Raising a lower bound a few operators at a time: 6 electrons in 6 orbitals of GeN⁺ at 2.35 Å

GeN⁺, with its nuclei 2.35 Å apart along z. We keep 6 electrons in 6 atom-centred combinations of ROHF/def2-SVP orbitals of the triplet, and freeze the other 32. They are 1 = s(Ge), 2 = px(Ge), 3 = px(N), 4 = p(Ge→N), 5 = p(N→Ge), 6 = py(N).

Let a_p and b_p remove an up and a down electron from orbital p, and E_pq = a_p†a_q + b_p†b_q. Then H = Σ h_pq E_pq + ½ Σ (pq|rs) (E_pq E_rs − δ_qr E_ps) is defined by these rounded integrals, with h_pq = h_qp and (pq|rs) = (qp|rs) = (rs|pq). Any others are set to zero. That can drop small repulsion integrals, apart from their mean field, which we add to h. With that and the rounding, this H is only a model of the active space. Energies are in millihartree.
h11 = −2241, h22 = −1825, h33 = −2637, h44 = −1934, h55 = −2698, h66 = −2654, h14 = −145, h15 = −44, h23 = −14, h45 = −74
(11|11) = 434, (11|22) = 374, (11|33) = 219, (11|44) = 377, (11|55) = 220, (11|66) = 221, (22|22) = 361, (22|33) = 210, (22|44) = 323, (22|55) = 207, (22|66) = 209, (33|33) = 667, (33|44) = 260, (33|55) = 620, (33|66) = 604, (44|44) = 368, (44|55) = 263, (44|66) = 262, (55|55) = 720, (55|66) = 623, (66|66) = 674
(12|12) = 81, (14|14) = 77, (15|15) = 2, (16|16) = 2, (23|23) = 2, (24|24) = 21, (34|34) = 9, (35|35) = 36, (36|36) = 33, (45|45) = 10, (46|46) = 10, (56|56) = 36
(11|14) = 2, (11|15) = 4, (11|23) = −4, (11|45) = 5, (22|14) = 6, (22|15) = 2, (22|23) = −3, (22|45) = 4, (33|14) = 56, (33|15) = −11, (33|23) = −8, (33|45) = −13, (44|15) = 6, (44|23) = −2, (55|14) = 58, (55|15) = −14, (55|23) = −8, (55|45) = −13, (66|14) = 57, (66|15) = −11, (66|23) = −7, (66|45) = −13
(12|13) = −2, (12|24) = 4, (12|34) = 6, (12|35) = 3, (13|24) = 3, (14|15) = 2, (14|23) = 7, (14|45) = 7, (15|45) = 3, (16|46) = 3, (23|45) = 2, (24|35) = 2, (46|56) = 2

E₀ is the lowest energy of this finite-basis H for N↑ = 4 up and N↓ = 2 down electrons. Write u_p = a_p†a_p and d_p = b_p†b_p for the occupations. ⟨H⟩ is linear in the moments, the expectation values of normal-ordered products, which make up the reduced density matrices (RDMs). As H is real, we can take the state to be real, so that a product and its adjoint have the same moment. Minimizing ⟨H⟩ over all values of the moments that meet a chosen set of necessary conditions is a semidefinite program, and gives a lower bound (the variational 2-RDM method, or bootstrap).

The N-representability conditions that we impose are:
- Sum rules: ⟨(N↑ − 4)X⟩ = ⟨(N↓ − 2)X⟩ = 0, where X is 1, a_p†a_q or b_p†b_q.
- Box bounds: a product of occupations has a moment between 0 and 1, and any other moment is within ±0.5.
- ⟨A†A⟩ ≥ 0 for each single operator A that is a product of one or two creators or annihilators.
- The square O†O has ⟨O†O⟩ ≥ 0 for every real combination O of the operators in a chosen basis, so that their moment matrix ⟨A†B⟩ is positive semidefinite. It has a block for each way of changing N↑ and N↓: a†a (with b†b and 1), a†b, b†a, aa, ba, bb, a†a†, a†b†, b†b†, a, b, a† and b†. Complete blocks give the P (pair), Q (hole pair) and G (particle–hole) conditions.

This H is small enough to diagonalize, so we do that first. To make a trial state, we take the main kets of the exact lowest state, and optimize and round their amplitudes. This trial state, which we don't normalize, gives an upper bound. In its kets, pq creates the singlet pair a_p†b_q† + a_q†b_p†, pp creates a_p†b_p†, and a lone p creates a_p†.
ψ = 50|11 45 3 6⟩ + 39|11 55 3 6⟩ + 15|11 44 3 6⟩ + 15|11 55 2 6⟩ − 10|14 55 3 6⟩ + 6|11 35 4 6⟩ + 6|11 45 2 6⟩ + 6|11 56 3 4⟩ + 6|15 44 3 6⟩ − 6|22 45 3 6⟩ − 4|22 55 3 6⟩ − 2|11 33 2 6⟩ − 2|14 55 2 6⟩ − 2|22 44 3 6⟩ − |22 35 4 6⟩
Its energy is U ≈ −9582.253, and its correlation energy, counted from the determinant of its most occupied natural orbitals, is 50. The orbitals hold 1.93, 0.07, 0.95, 0.77, 1.27 and 1.00 electrons, each rounded separately. By the gap we mean U minus the lower bound, and by a gain or loss a rise or fall of the lower bound. We also solve with complete blocks beforehand, and use that bound and E₀ to judge our progress and decide when to stop.

We start from 132 operators, and add 10 by a quick search that, after each solve, takes the candidate with the highest estimated gain per operator. That gives this basis:
Complete blocks: aa, ba, bb, a†a†, a†b†, b†b†
Block a†a: u2, u3, u4, u5, u6, d1, d2, d3, d4, d5
The bound is then −9675.9.

At each step we look for single operators or small groups that would rule out the current minimizer, and shortlist them, mainly by cheap estimates that use ψ. We try each candidate by solving again, and keep the one that raises the bound most per operator. Those that we show or work through are picked afterwards: the winner, and a sample that favours large gains and violations. Choices are made before rounding, and ties or very near ties are broken arbitrarily. Gains, losses and computed bounds follow from the rounded gaps, so a very small gain or loss shows as zero. Moments, matrix entries, weights and other diagnostics are each rounded from unrounded values, so they can disagree in the last digits, or show as zero when small. Numbers are computed in floating point unless they are called proved. Proved bounds are rounded outwards, and the windows between them come from the printed numbers, as do percentages. By the minimizer we mean the optimal moments, taken near their analytic centre if they aren't unique.

The dual solution is a certificate: it writes ⟨H⟩ as the bound plus nonnegative terms, such as weighted squares. A term's slack is its value in ψ, so the slacks add up to the gap and show where the bound, or ψ, falls short. In a tight certificate, an operator's square can therefore have a large weight only if the operator nearly annihilates ψ. A certificate's split into squares isn't unique, so squares that we quote in different places can come from different splits. If a square averages to −v at the minimizer, forcing it up to zero should raise the bound by about kv²/2, where k is its stiffness. A new operator often gains more than that, since it allows other squares too. One extra solve gives the stiffness of every square: 1/k = gᵀ(∇²Φ)⁻¹g, where g is the gradient of that average with respect to the independent moments, and Φ = −μ Σ log det is the interior-point solver's barrier, summed over the blocks and scalar inequalities, at the central path's point with μ = gap/200.

Step 1. The gap is 93.6. We try 26 candidates, and show 9.
Terms with most slack, taking at most one from each block: the square of d1 + 0.88 d4 + 0.85 d2 − 0.63 u3 + … with weight 313 has 45.
(a) The minimizer has ⟨d4⟩ = 0.225 (0.46 in ψ), ⟨d5⟩ = 0.392 (0.55 in ψ), ⟨u1d5⟩ = 0.392, ⟨u5d4⟩ = 0.225 and ⟨a1†b4†b5a5⟩ = 0.017. For O = a1†b5 + a5†b4,
⟨O†O⟩ = [⟨d5⟩ − ⟨u1d5⟩] + [⟨d4⟩ − ⟨u5d4⟩] − 2⟨a1†b4†b5a5⟩ = 0.000 + 0.000 − 0.034 = −0.034, against 0.017 in ψ.
Adding a1†b5 and a5†b4 would give the enlarged matrix the lowest eigenvalue −0.017, whose eigenvector's square has stiffness 4000, which suggests a gain of 0.6. They gain 1.3.
(b) The minimizer has ⟨u5d2⟩ = 0.25 (0.01 in ψ) and ⟨u2u5⟩ = 0.25 (0.05 in ψ). For A = a5†a4, B = u5, C = d2 and D = u2,
⟨A†A⟩ = ⟨u4⟩ − ⟨u4u5⟩ = 0.223
⟨A†B⟩ = ⟨a4†a5⟩ = 0.331, ⟨B†B⟩ = ⟨u5⟩ = 0.744
⟨A†C⟩ = ⟨d2a4†a5⟩ = 0.030, ⟨B†C⟩ = ⟨u5d2⟩ = 0.253, ⟨C†C⟩ = ⟨d2⟩ = 0.253
⟨A†D⟩ = ⟨u2a4†a5⟩ = 0.033, ⟨B†D⟩ = ⟨u2u5⟩ = 0.248, ⟨C†D⟩ = ⟨u2d2⟩ = 0.020, ⟨D†D⟩ = ⟨u2⟩ = 0.312
So O = A − 0.8B + 0.6C + 0.5D has ⟨O†O⟩ = −0.022, against 0.14 in ψ.
Adding a5†a4 would give eigenvalue −0.090 and stiffness 1500, so we expect 6.1. It gains 13.0.
Gains from other candidates: the constant → 2.2; a3†a2 → 7.8; b1†b4 → 10.7; b2†b3 → 0.9; b3†b2 → 5.1; b5†b1 → 2.0; b5†b4 → 4.2.
We keep a5†a4, which moves an electron from p(Ge→N) to p(N→Ge). The operator a5†a4 − 0.6 u5 takes an electron from the antibonding combination of p(Ge→N) and p(N→Ge), φ4 − 0.6φ5 (where φ_p is orbital p), which holds only 0.09 up electrons. So its square averages to only 0.085 in ψ, against 0.28 for a5†a4 alone. The new certificate has a5†a4 in the square of d1 + 0.87 d4 + 0.83 d2 − 0.63 u5 + 0.29 a5†a4 + …, with weight 237, and its cross terms with a5†a4 supply −88 of the coefficient −148 of ⟨a4†a5⟩ in ⟨H⟩.

Step 2. The gap is 80.6. We try 23 candidates, and show 6.
The off-diagonal moments that lower the minimizer's energy most, relative to ψ, are ⟨a1†b1†b4a4⟩ = −0.13 (0.00 in ψ; coefficient 154 in ⟨H⟩, counting every term with this moment), ⟨a1†a4⟩ = −0.05 (−0.11 in ψ; coefficient −290 in ⟨H⟩), ⟨b1†b4⟩ = −0.05 (−0.10 in ψ; coefficient −290 in ⟨H⟩) and ⟨d3a1†a4⟩ = −0.07 (0.00 in ψ; coefficient 112 in ⟨H⟩).
The minimizer has ⟨b2†b3⟩ = 0.179 (0.00 in ψ; coefficient −28 in ⟨H⟩), ⟨u2d3⟩ = 0.167 (0.00 in ψ), ⟨d2⟩ = 0.28, ⟨d3⟩ = 0.190, ⟨u2d2⟩ = 0.02 and ⟨u2b2†b3⟩ = 0.029. For O = a2†b3 − 0.5 a2†b2,
⟨O†O⟩ = [⟨d3⟩ − ⟨u2d3⟩] + 0.25[⟨d2⟩ − ⟨u2d2⟩] − [⟨b2†b3⟩ − ⟨u2b2†b3⟩] = 0.023 + 0.065 − 0.150 = −0.062, against 0.0056 in ψ.
Adding a2†b2 and a2†b3 would give eigenvalue −0.051 and stiffness 520, so we expect 0.7. They gain 1.5.
Other candidates:
add | lowest eigenvector of the enlarged matrix | eigenvalue −v | eigenvector's square in ψ | k | kv²/2 | gain
a1†a4 | 0.6 a1†a4 − 0.4 u2 + 0.4 d3 − 0.3 d2 + … | −0.12 | 0.048 | 760 | 5.5 | 10.5
a4†a5 | 0.5 d1 + 0.4 u4 − 0.4 u5 − 0.3 a4†a5 + … | −0.039 | 0.040 | 2600 | 2.0 | 10.9
b1†b4 | 0.7 b1†b4 − 0.3 d2 − 0.3 u2 + 0.3 d3 + … | −0.10 | 0.049 | 1300 | 6.5 | 9.6
b4†b5 | 0.4 d4 − 0.4 b4†b5 − 0.3 d5 − 0.3 u5 + … | −0.033 | 0.023 | 1400 | 0.8 | 2.6
b5†b1 | 0.5 d1 − 0.4 d5 − 0.4 u3 + 0.2 b5†b1 + … | −0.020 | 0.048 | 2200 | 0.4 | 1.8
We keep a4†a5, which moves an electron from p(N→Ge) to p(Ge→N).

Step 3. The gap is 69.7. We try 24 candidates, and show 9.
Slack in each block or other part of the certificate, leaving out any that rounds to zero: single operators 3, a†a 17, ba 22, bb 2, a†a† 4, a†b† 22.
Terms with most slack: the square of d1 + 0.88 d4 + 0.84 d2 − 0.64 u5 + … with weight 321 has 17; the square of a1†b1† + 0.46 a2†b2† + 0.29 a3†b2† + 0.28 a4†b4† + … with weight 124 has 11.
The minimizer has ⟨d4⟩ = 0.22 (0.46 in ψ), ⟨a5†b6†b4a6⟩ = −0.075 (−0.01 in ψ; coefficient 4 in ⟨H⟩), ⟨d6⟩ = 0.08, ⟨u5d4⟩ = 0.22 and ⟨u6d6⟩ = 0.02. For O = a5†b4 − 0.7 a6†b6,
⟨O†O⟩ = [⟨d4⟩ − ⟨u5d4⟩] + 0.49[⟨d6⟩ − ⟨u6d6⟩] + 1.4⟨a5†b6†b4a6⟩ = 0.000 + 0.029 − 0.105 = −0.076, against 0.024 in ψ.
Adding a5†b4 and a6†b6 would give eigenvalue −0.054 and stiffness 440, so we expect 0.6. They gain 1.4.
Other candidates:
add | eigenvector | −v | in ψ | k | kv²/2 | gain
u1 | 0.6 u1 − 0.4 u5 − 0.3 d3 − 0.3 d5 + … | −0.052 | 0.050 | 2100 | 2.8 | 4.5
a1†a4 | 0.6 a1†a4 − 0.4 u2 − 0.3 d2 + 0.3 d3 + … | −0.13 | 0.053 | 710 | 6.0 | 10.8
a1†a4, a3†a2, b4†b1 | 0.5 a1†a4 − 0.4 u2 − 0.3 d2 + 0.3 d3 + … | −0.20 | 0.069 | 740 | 15 | 22.2
a4†a1, b1†b4 | 0.7 b1†b4 − 0.4 u2 − 0.4 d2 + 0.3 a4†a1 + … | −0.17 | 0.078 | 1000 | 14 | 17.9
b1†b4 | 0.7 b1†b4 − 0.3 d2 − 0.3 u2 + 0.2 d3 + … | −0.10 | 0.041 | 1400 | 7.0 | 9.8
b1†b5 | 0.7 b1†b5 − 0.4 d1 − 0.3 d4 − 0.3 u2 + … | −0.017 | 0.024 | 760 | 0.1 | 0.3
b2†b3 | 0.6 b2†b3 − 0.5 u6 − 0.3 d2 + 0.3 d3 + … | −0.029 | 0.027 | 390 | 0.2 | 0.6
b4†b5 | 0.5 d4 − 0.4 u5 − 0.4 b4†b5 + 0.4 u6 + … | −0.021 | 0.039 | 1200 | 0.3 | 1.1
We keep a1†a4, which moves an electron from p(Ge→N) to s(Ge). Since a1†a4 puts an electron into the nearly full s(Ge), it nearly annihilates ψ, and its square averages to only 0.026 there. The new certificate has a1†a4 in the square of d1 + 0.94 d4 + 0.9 d2 − 0.55 u6 − 0.22 a1†a4 + …, with weight 223, and its cross terms with a1†a4 supply 54 of the coefficient 108 of ⟨u6a1†a4⟩ in ⟨H⟩.

Step 4. The gap is 58.9. We try 22 candidates, and show 7.
(a) The minimizer has ⟨d4⟩ = 0.25 (0.46 in ψ) and ⟨u3d2⟩ = 0.24 (0.01 in ψ). For A = b1†b4, B = d2, C = u3 and D = u4,
⟨A†A⟩ = ⟨d4⟩ − ⟨d1d4⟩ = 0.064
⟨A†B⟩ = ⟨d2b1†b4⟩ = 0.073, ⟨B†B⟩ = ⟨d2⟩ = 0.24
⟨A†C⟩ = ⟨u3b1†b4⟩ = −0.097, ⟨B†C⟩ = ⟨u3d2⟩ = 0.235, ⟨C†C⟩ = ⟨u3⟩ = 0.81
⟨A†D⟩ = ⟨u4b1†b4⟩ = 0.051, ⟨B†D⟩ = ⟨u4d2⟩ = 0.052, ⟨C†D⟩ = ⟨u3u4⟩ = 0.24, ⟨D†D⟩ = ⟨u4⟩ = 0.24
So O = A − 0.5B + 0.4C − 0.4D has ⟨O†O⟩ = −0.049, against 0.085 in ψ.
Adding b1†b4 would give eigenvalue −0.087 and stiffness 1500, so we expect 5.7. It gains 8.5.
(b) The minimizer has ⟨d4⟩ = 0.245 (0.46 in ψ), ⟨u5b4†b5⟩ = 0.187 (0.33 in ψ; coefficient −26 in ⟨H⟩), ⟨d5⟩ = 0.39, ⟨u5d4⟩ = 0.245, ⟨u5d5⟩ = 0.20 and ⟨b4†b5⟩ = 0.252. For O = a5†b4 − 0.3 a5†b5,
⟨O†O⟩ = [⟨d4⟩ − ⟨u5d4⟩] + 0.09[⟨d5⟩ − ⟨u5d5⟩] − 0.6[⟨b4†b5⟩ − ⟨u5b4†b5⟩] = 0.000 + 0.017 − 0.039 = −0.022, against 0.0087 in ψ.
Adding a5†b4 and a5†b5 would give eigenvalue −0.021 and stiffness 2900, so we expect 0.6. They gain 1.3.
Gains from other candidates: u1 → 3.7; u1, a3†a2 and b1†b4 → 17.1; a3†a2 → 4.0; b3†b2 → 2.8; a3†b2, a5†b4 and a6†b6 → 1.9.
We keep b1†b4, which moves an electron from p(Ge→N) to s(Ge). Since b1†b4 puts an electron into the nearly full s(Ge), it nearly annihilates ψ, and its square averages to only 0.028 there. The new certificate has b1†b4 in the square of d1 + 0.91 d2 + 0.86 d4 − 0.77 b1†b4 + …, with weight 66, and its cross terms with b1†b4 supply −101 of the coefficient −290 of ⟨b1†b4⟩ in ⟨H⟩.

Step 5. The gap is 50.4. We try 21 candidates, and show 10.
Slack by part: single operators 2, a†a 15, ba 15, bb 1, a†a† 2, a†b† 15.
Terms with most slack: the square of d1 + 0.96 d2 + 0.95 d4 − 0.72 u5 + … with weight 270 has 14; the square of a1†b1† + 0.28 a2†b2† + 0.25 a4†b4† + 0.19 a3†b3† + … with weight 212 has 6.
Off the diagonal, the energy is lowered most by ⟨a1†b1†b4a4⟩ = −0.10 (0.00 in ψ; coefficient 154 in ⟨H⟩), ⟨b1†b4⟩ = −0.083 (−0.101 in ψ; coefficient −290 in ⟨H⟩) and ⟨a1†b1†b2a2⟩ = −0.134 (−0.106 in ψ; coefficient 162 in ⟨H⟩).
The minimizer has ⟨d4⟩ = 0.299 (0.46 in ψ), ⟨d5⟩ = 0.43, ⟨u4d5⟩ = 0.16, ⟨u5d4⟩ = 0.299 and ⟨a4†b4†b5a5⟩ = 0.075. For O = a5†b4 + 0.3 a4†b5,
⟨O†O⟩ = [⟨d4⟩ − ⟨u5d4⟩] + 0.09[⟨d5⟩ − ⟨u4d5⟩] − 0.6⟨a4†b4†b5a5⟩ = 0.000 + 0.024 − 0.045 = −0.021, against 0.012 in ψ.
Adding a4†b5 and a5†b4 would give eigenvalue −0.020 and stiffness 3500, so we expect 0.7. They gain 1.2.
Other candidates:
add | eigenvector | −v | in ψ | k | kv²/2 | gain
1 | 0.5 u5 + 0.3 u3 + 0.2 d3 − 0.6 + … | −0.012 | 0.015 | 11000 | 0.8 | 4.3
u1 | 0.6 u1 − 0.5 u5 + 0.3 d2 + 0.2 d4 + … | −0.045 | 0.032 | 1900 | 1.9 | 4.3
a2†a3 | 0.5 u3 + 0.4 d3 − 0.4 u2 + 0.3 a2†a3 + … | −0.014 | 0.042 | 1200 | 0.1 | 0.5
a3†a2 | 0.7 a3†a2 + 0.3 u2 − 0.3 d3 − 0.3 d5 + … | −0.092 | 0.043 | 590 | 2.5 | 5.1
a5†a1 | 0.5 b1†b4 + 0.4 u4 + 0.3 u5 − 0.2 a5†a1 + … | −0.0074 | 0.022 | 680 | <0.1 | 0.1
b3†b2 | 0.6 b3†b2 − 0.4 d3 + 0.3 u2 − 0.3 u5 + … | −0.047 | 0.017 | 680 | 0.8 | 2.4
b5†b4 | 0.6 b5†b4 + 0.4 d4 − 0.3 d5 + 0.3 u2 + … | −0.047 | 0.017 | 1400 | 1.5 | 6.8
a5†b4, a5†b5 | a5†b4 − 0.3 a5†b5 | −0.021 | 0.0075 | 4000 | 0.9 | 1.6
b1†a1, b5†a1 | b1†a1 + 0.3 b5†a1 | −0.0072 | 0.0040 | 1200 | <0.1 | 0.1
We keep b5†b4, which moves an electron from p(Ge→N) to p(N→Ge).

Step 6. The gap is 43.6. We try 21 candidates, and show 6.
The minimizer has ⟨b2†b3⟩ = 0.200 (0.00 in ψ; coefficient −28 in ⟨H⟩), ⟨u2d3⟩ = 0.173 (0.00 in ψ), ⟨d2⟩ = 0.23, ⟨d3⟩ = 0.242, ⟨u2d2⟩ = 0.02 and ⟨u2b2†b3⟩ = 0.027. For O = a2†b3 − 0.7 a2†b2,
⟨O†O⟩ = [⟨d3⟩ − ⟨u2d3⟩] + 0.49[⟨d2⟩ − ⟨u2d2⟩] − 1.4[⟨b2†b3⟩ − ⟨u2b2†b3⟩] = 0.069 + 0.103 − 0.242 = −0.070, against 0.0056 in ψ.
Adding a2†b2 and a2†b3 would give eigenvalue −0.050 and stiffness 650, so we expect 0.8. They gain 2.4.
Other candidates:
add | eigenvector | −v | in ψ | k | kv²/2 | gain
1 | 0.5 u5 + 0.3 d5 + 0.3 u3 − 0.6 + … | −0.015 | 0.011 | 14000 | 1.6 | 5.2
u1 | 0.6 u1 − 0.5 u5 − 0.3 d5 + 0.3 d2 + … | −0.060 | 0.021 | 2000 | 3.6 | 5.2
b2†b3 | 0.5 b2†b3 − 0.4 d2 + 0.4 u5 − 0.3 u6 + … | −0.018 | 0.020 | 850 | 0.1 | 0.6
b3†b2 | 0.5 b3†b2 − 0.4 d3 + 0.3 u2 − 0.3 u5 + … | −0.059 | 0.019 | 920 | 1.6 | 4.3
d6 | 0.5 d6 − 0.5 u5 + 0.3 d2 + 0.3 d4 + … | −0.021 | 0.014 | 1900 | 0.4 | 5.2
We keep the constant.

Step 7. The gap is 38.4. We try 16 candidates, and show 6.
The minimizer has ⟨b2†b3⟩ = 0.20 (0.00 in ψ; coefficient −28 in ⟨H⟩) and ⟨u2d3⟩ = 0.16 (0.00 in ψ). For A = d3, B = b3†b2, C = u2 and D = u5,
⟨A†A⟩ = ⟨d3⟩ = 0.240
⟨A†B⟩ = ⟨b2†b3⟩ = 0.202, ⟨B†B⟩ = ⟨d2⟩ − ⟨d2d3⟩ = 0.227
⟨A†C⟩ = ⟨u2d3⟩ = 0.161, ⟨B†C⟩ = ⟨u2b2†b3⟩ = 0.022, ⟨C†C⟩ = ⟨u2⟩ = 0.263
⟨A†D⟩ = ⟨u5d3⟩ = 0.188, ⟨B†D⟩ = ⟨u5b2†b3⟩ = 0.197, ⟨C†D⟩ = ⟨u2u5⟩ = 0.211, ⟨D†D⟩ = ⟨u5⟩ = 0.77
So O = A − 0.9B − 0.6C + 0.2D has ⟨O†O⟩ = −0.030, against 0.057 in ψ.
Adding b3†b2 would give eigenvalue −0.048 and stiffness 1300, so we expect 1.5. It gains 4.8.
Other candidates:
add | eigenvector | −v | in ψ | k | kv²/2 | gain
a3†a2 | 0.6 a3†a2 − 0.3 d3 + 0.3 u2 − 0.3 u5 + … | −0.081 | 0.028 | 710 | 2.3 | 3.4
b1†b5 | 0.8 b1†b5 + 0.3 u5 − 0.3 u2 + 0.2 u4 + … | −0.019 | 0.012 | 1400 | 0.3 | 0.7
b2†b3 | 0.4 b2†b3 − 0.3 d2 + 0.3 d3 − 0.3 a5†a4 + … | −0.012 | 0.016 | 1000 | 0.1 | 0.3
b5†b1 | 0.5 d5 − 0.4 d1 − 0.4 b5†b4 − 0.2 b5†b1 + … | −0.027 | 0.0070 | 4200 | 1.5 | 3.0
a2†b2, a2†b3 | 0.8 a2†b3 − 0.6 a2†b2 | −0.047 | 0.0038 | 770 | 0.9 | 2.1
We keep b3†b2, which moves an electron from px(Ge) to px(N).

Step 8. The gap is 33.6. We try 16 candidates, and show 7.
Slack by part: single operators 0.1, a†a 8.7, ba 8.4, bb 1.7, a†a† 1.4, a†b† 13.3.
Terms with most slack: the square of u5 − 0.95 d2 − 0.88 d1 − 0.9 + … with weight 204 has 8; the square of a1†b1† + 0.27 a4†b4† − 0.26 a4†b1† + 0.23 a2†b2† + … with weight 215 has 5; the square of b2a2 + 0.81 b4a4 + 0.68 b4a1 − 0.46 b4a5 + … with weight 26 has 2.1.
Off the diagonal, the energy is lowered most by ⟨a1†b1†b4a4⟩ = −0.11 (0.00 in ψ; coefficient 154 in ⟨H⟩), ⟨d3b1†b4⟩ = −0.05 (0.00 in ψ; coefficient 112 in ⟨H⟩), ⟨a1†b1†b2a2⟩ = −0.136 (−0.106 in ψ; coefficient 162 in ⟨H⟩) and ⟨d3a1†a4⟩ = −0.04 (0.00 in ψ; coefficient 112 in ⟨H⟩).
add | eigenvector | −v | in ψ | k | kv²/2 | gain
a3†a2 | 0.6 a3†a2 + 0.3 u4 − 0.3 d5 − 0.3 u5 + … | −0.073 | 0.024 | 530 | 1.4 | 1.8
a4†a1 | 0.6 b1†b4 + 0.3 d3 + 0.3 u5 + 0.1 a4†a1 + … | −0.0087 | 0.020 | 1800 | 0.1 | 1.1
b4†b1 | 0.5 a1†a4 + 0.4 d3 − 0.3 u4 + 0.2 b4†b1 + … | −0.018 | 0.015 | 3100 | 0.5 | 2.0
b4†b5 | 0.4 d4 − 0.4 b4†b5 − 0.4 d3 − 0.3 u5 + … | −0.029 | 0.018 | 3300 | 1.4 | 3.9
b5†b1 | 0.5 d5 − 0.4 d1 − 0.3 u4 − 0.2 b5†b1 + … | −0.022 | 0.0065 | 4200 | 1.0 | 2.0
a1†b1, a4†b1 | a1†b1 − 0.2 a4†b1 | −0.018 | 0.0029 | 4800 | 0.8 | 0.6
a1†b1, a5†b1 | a1†b1 + 0.3 a5†b1 | −0.019 | 0.0006 | 3100 | 0.6 | 0.6
We keep b4†b5, which moves an electron from p(N→Ge) to p(Ge→N). The operator b4†b5 − 1.1 d4 takes an electron from the antibonding combination of p(N→Ge) and p(Ge→N), φ5 − 1.1φ4, which holds only 0.08 down electrons. So its square averages to only 0.16 in ψ, against 0.52 for b4†b5 alone.

Step 9. The gap is 29.74. We try 16 candidates, and show 7.
add | eigenvector | −v | in ψ | k | kv²/2 | gain
a3†a2 | 0.6 a3†a2 + 0.3 u4 − 0.3 d5 − 0.3 u5 + … | −0.076 | 0.020 | 500 | 1.4 | 1.89
a5†a1 | 0.4 u5 + 0.4 d3 + 0.3 u4 − 0.3 a5†a1 + … | −0.021 | 0.030 | 850 | 0.19 | 1.38
b5†b1 | 0.5 d5 − 0.4 d1 − 0.4 b5†b4 − 0.2 b5†b1 + … | −0.028 | 0.0063 | 3000 | 1.2 | 2.89
a1†b1, a1†b4 | 0.9 a1†b1 − 0.5 a1†b4 | −0.0075 | 0.020 | 3900 | 0.11 | 0.12
a1†b1, a4†b1 | a1†b1 − 0.2 a4†b1 | −0.017 | 0.0029 | 4800 | 0.69 | 0.66
a1†b1, a5†b1 | 0.9 a1†b1 + 0.3 a5†b1 | −0.025 | 0.0012 | 2800 | 0.88 | 1.02
a1†b6, a5†b6 | 0.7 a1†b6 − 0.7 a5†b6 | −0.026 | 0 | 280 | 0.09 | 0.14
We keep b5†b1, which moves an electron from s(Ge) to p(N→Ge).

Step 10. The gap is 26.85. We try 14 candidates, and show 7.
add | eigenvector | −v | in ψ | k | kv²/2 | gain
a3†a2 | 0.6 a3†a2 − 0.3 u5 − 0.3 d5 + 0.3 u4 + … | −0.072 | 0.018 | 490 | 1.3 | 1.56
a4†a1 | 0.7 b1†b4 + 0.3 u4 + 0.3 u5 + 0.2 a4†a1 + … | −0.017 | 0.021 | 1300 | 0.19 | 1.93
a5†a1 | 0.4 b1†b4 + 0.4 u5 + 0.3 d3 − 0.3 a5†a1 + … | −0.020 | 0.027 | 910 | 0.18 | 2.18
b1†b5 | 0.6 b1†b5 − 0.3 d1 − 0.3 u2 + 0.3 u3 + … | −0.029 | 0.013 | 1400 | 0.59 | 1.68
b4†b1 | 0.6 a1†a4 − 0.4 u4 + 0.3 d3 + 0.2 b4†b1 + … | −0.012 | 0.020 | 1600 | 0.12 | 0.65
a1†b1, a4†b1 | a1†b1 − 0.2 a4†b1 | −0.0068 | 0.0029 | 6200 | 0.14 | 0.20
a1†b1, a5†b1 | 0.9 a1†b1 + 0.3 a5†b1 | −0.013 | 0.0013 | 3200 | 0.27 | 0.39
We keep a5†a1, which moves an electron from s(Ge) to p(N→Ge).

In tables, O combines the new operators, and perhaps some already in the basis, so that its square has a negative average at the minimizer.

Steps 11 to 15, showing only what we keep:
step | gap | add | O | ⟨O†O⟩ | in ψ | gain
11 | 24.67 | b2†b3 | (no short one found with round coefficients and a sizeable violation) | – | – | 2.22
12 | 22.45 | a3†a2 | a3†a2 + 0.6 a5†a4 − 0.6 b3†b2 + 0.5 u2 − 0.5 u5 − 0.4 d5 | −0.093 | 0.051 | 1.21
13 | 21.24 | a2†a3 | (no short one found with round coefficients and a sizeable violation) | – | – | 1.21
14 | 20.03 | a4†a1 | (no short one found with round coefficients and a sizeable violation) | – | – | 1.06
15 | 18.97 | b1†b5 | (no short one found with round coefficients and a sizeable violation) | – | – | 0.75

Step 16. The gap is 18.22. We try 27 candidates, and show 6.
Slack by part: single operators 0.1, a†a 4.9, ba 4.2, bb 0.7, a†a† 0.7, a†b† 7.6.
Terms with most slack: the square of u3 + 0.95 u5 − 0.93 d4 − 1.07 + … with weight 225 has 2.9; the square of a1†b1† + 0.18 a2†b2† + 0.18 a4†b4† + 0.13 a1†b5† + … with weight 342 has 2.4.
Off the diagonal, the energy is lowered most by ⟨a1†b1†b4a4⟩ = −0.06 (0.00 in ψ; coefficient 154 in ⟨H⟩), ⟨a3†b6†b3a6⟩ = −0.07 (−0.01 in ψ; coefficient 66 in ⟨H⟩) and ⟨a3†b5†b3a5⟩ = −0.09 (−0.04 in ψ; coefficient 72 in ⟨H⟩).
Gains from some candidates: a1†a5 → 0.28; b4†b1 → 0.36; a1†b1 and a4†b1 → 0.16; a1†b1 and a5†b1 → 0.53; a1†b4, a3†b2 and a6†b6 → 0.22; a3†b2 and a3†b3 → 0.02.
A larger group can help where its members can't. So when progress is slow, we may also add many of a block's operators at once, and repeatedly drop those that the certificate needs least. Of the groups along the way that are small enough for one step (never over 14) and keep over 15% of the gain that the pruning starts with, we take the one that gains most per operator. Blocks that are hardly violated or lack fewer than four operators are left out. A dash means that the operators added gain too little to be worth pruning, or that pruning left no such group.
block | lowest eigenvalue if complete | missing operators | gain from all | group left by pruning | its gain | per operator
a†a | −0.078 | 48 | 4.04 | u1, a1†a2, a2†a1, b1†b2, b2†b1, b3†b4, b4†b1 | 1.07 | 0.15
a†b | −0.063 | 36 | 7.08 | a1†b1, a3†b3, a4†b1, a4†b4, a5†b1, a5†b5, a6†b6 | 3.11 | 0.44
We keep a1†b1, a3†b3, a4†b1, a4†b4, a5†b1, a5†b5 and a6†b6.

With 22 operators added, the bound is −9597.36 and the gap is 15.11. We stop here to keep the program small.

To judge what completing one block would gain, we can add up kv²/2 over the negative eigenvectors that it would have at the last minimizer:
block | lowest eigenvalue | Σ kv²/2 | gain
a†a | −0.072 | 1.6 | 2.83
a†b | −0.051 | 1.6 | 3.97
b†a | 0.0014 | 0 | 0.00
Completing every block, which gives all of P, Q and G, would leave a gap of 8.96. Adding the T1 and T2 conditions as well, ⟨O†O + OO†⟩ ≥ 0 for every cubic O, would leave 1.388.

To see which of the first 15 choices still matter, we take each out of the final basis in turn:
operators | gain when added | loss if removed now
a5†a4 | 13.0 | 11.23
a4†a5 | 10.9 | 5.42
a1†a4 | 10.8 | 3.63
b1†b4 | 8.5 | 11.96
b5†b4 | 6.8 | 11.47
1 | 5.2 | 5.90
b3†b2 | 4.8 | 3.36
b4†b5 | 3.9 | 5.83
b5†b1 | 2.89 | 3.67
a5†a1 | 2.18 | 0.73
b2†b3 | 2.22 | 0.99
a3†a2 | 1.21 | 1.91
a2†a3 | 1.21 | 1.08
a4†a1 | 1.06 | 1.36
b1†b5 | 0.75 | 0.85

A cheaper search takes the candidate with the highest score per operator at each step, without trying the others. Let −v be the lowest eigenvalue that the candidate's block would have at the minimizer, and s the average in ψ of that eigenvector's square. From the same start, each score picks up to 13 operators, and stops sooner if it finds no candidate that fits. These are its picks, and the gap after each:
By the violation v: a3†a2 → 85.8; b1†b4 → 75.2; a5†a4 → 65.2; a1†a4 → 56.1; b5†b4 → 48.7; b3†b2 → 45.9; u1 → 43.1; b4†b5 → 34.4; b2†b3 → 30.8; a1†a5 → 29.71; a4†a5 → 25.62; b5†b1 → 23.01; b1†b5 → 21.86.
By the relative violation v/(v + s): a5†a4 → 80.6; a1†a4 → 70.1; b5†b4 → 65.0; b1†b4 → 52.7; a1†a5 → 52.3; a3†a2 → 47.9; b3†b2 → 45.0; b4†b5 → 36.5; u1 → 33.4; b2†b3 → 29.71; b5†b1 → 27.77; a5†a1 → 25.74; a4†a5 → 20.92.
By their product v²/(v + s): b1†b4 → 82.9; a5†a4 → 71.0; a1†a4 → 61.3; a3†a2 → 56.1; b5†b4 → 48.7; b3†b2 → 45.9; u1 and a4†a5 → 31.8; b4†b5 → 27.85; b5†b1 → 25.29; b1†b5 → 23.54; a5†a1 → 22.00; b2†b3 → 20.24.
By the estimate kv²/2, capped at gap × v/(v + s): b1†b4 → 82.9; a5†a4 → 71.0; a1†a4 → 61.3; a3†a2 → 56.1; u1, a4†a5 and b5†b4 → 35.0; b5†b1 → 32.5; b4†b5 → 28.31; b3†b2 → 25.29; b1†b5 → 23.54; a5†a1 → 22.00; a2†a3 → 20.49.
The search above left 20.03 after 13 operators.

The sum-of-squares certificate for the conditions that we chose, rounded to rational numbers and verified in exact arithmetic, proves E₀ ≥ −9597.37. These are some of its main squares:
weight | operator | slack
367 | a1†b1† + 0.17 a4†b4† + 0.17 a2†b2† + 0.12 a5†b1† + … | 2.0
318 | u5 + 0.8 u6 + 0.79 u3 − 1.27 + … | 2.2
160 | d1 + 0.68 d4 + 0.65 d2 − 0.92 + … | 0.8
50 | b4a4 + 0.58 b5a5 − 0.46 b4a5 − 0.42 b5a4 + … | 0.5
49 | a5†b5 + 0.7 a4†b4 − 0.61 a3†b3 − 0.12 a5†b1 + … | 0.1
43 | u3 + 0.77 u6 − 0.58 d5 − 1.49 + … | 1.2
To see why a1†b1† and a2†b2† go together, note that a1†b1†|22 45 3 6⟩ = a2†b2†|11 45 3 6⟩. These kets have amplitudes −6 and 50 in ψ, so they cancel in a1†b1† + 0.12 a2†b2†. Its square averages to 0.00081 in ψ, against 0.013 for a1†b1† alone.

With the trial state, we have proved −9597.37 ≤ E₀ ≤ −9582.25, a window of 15.12, or 30% of ψ's correlation energy. Our earlier diagonalization gave E₀ ≈ −9583.51, so the lower bound is off by 13.86 and the upper by 1.26.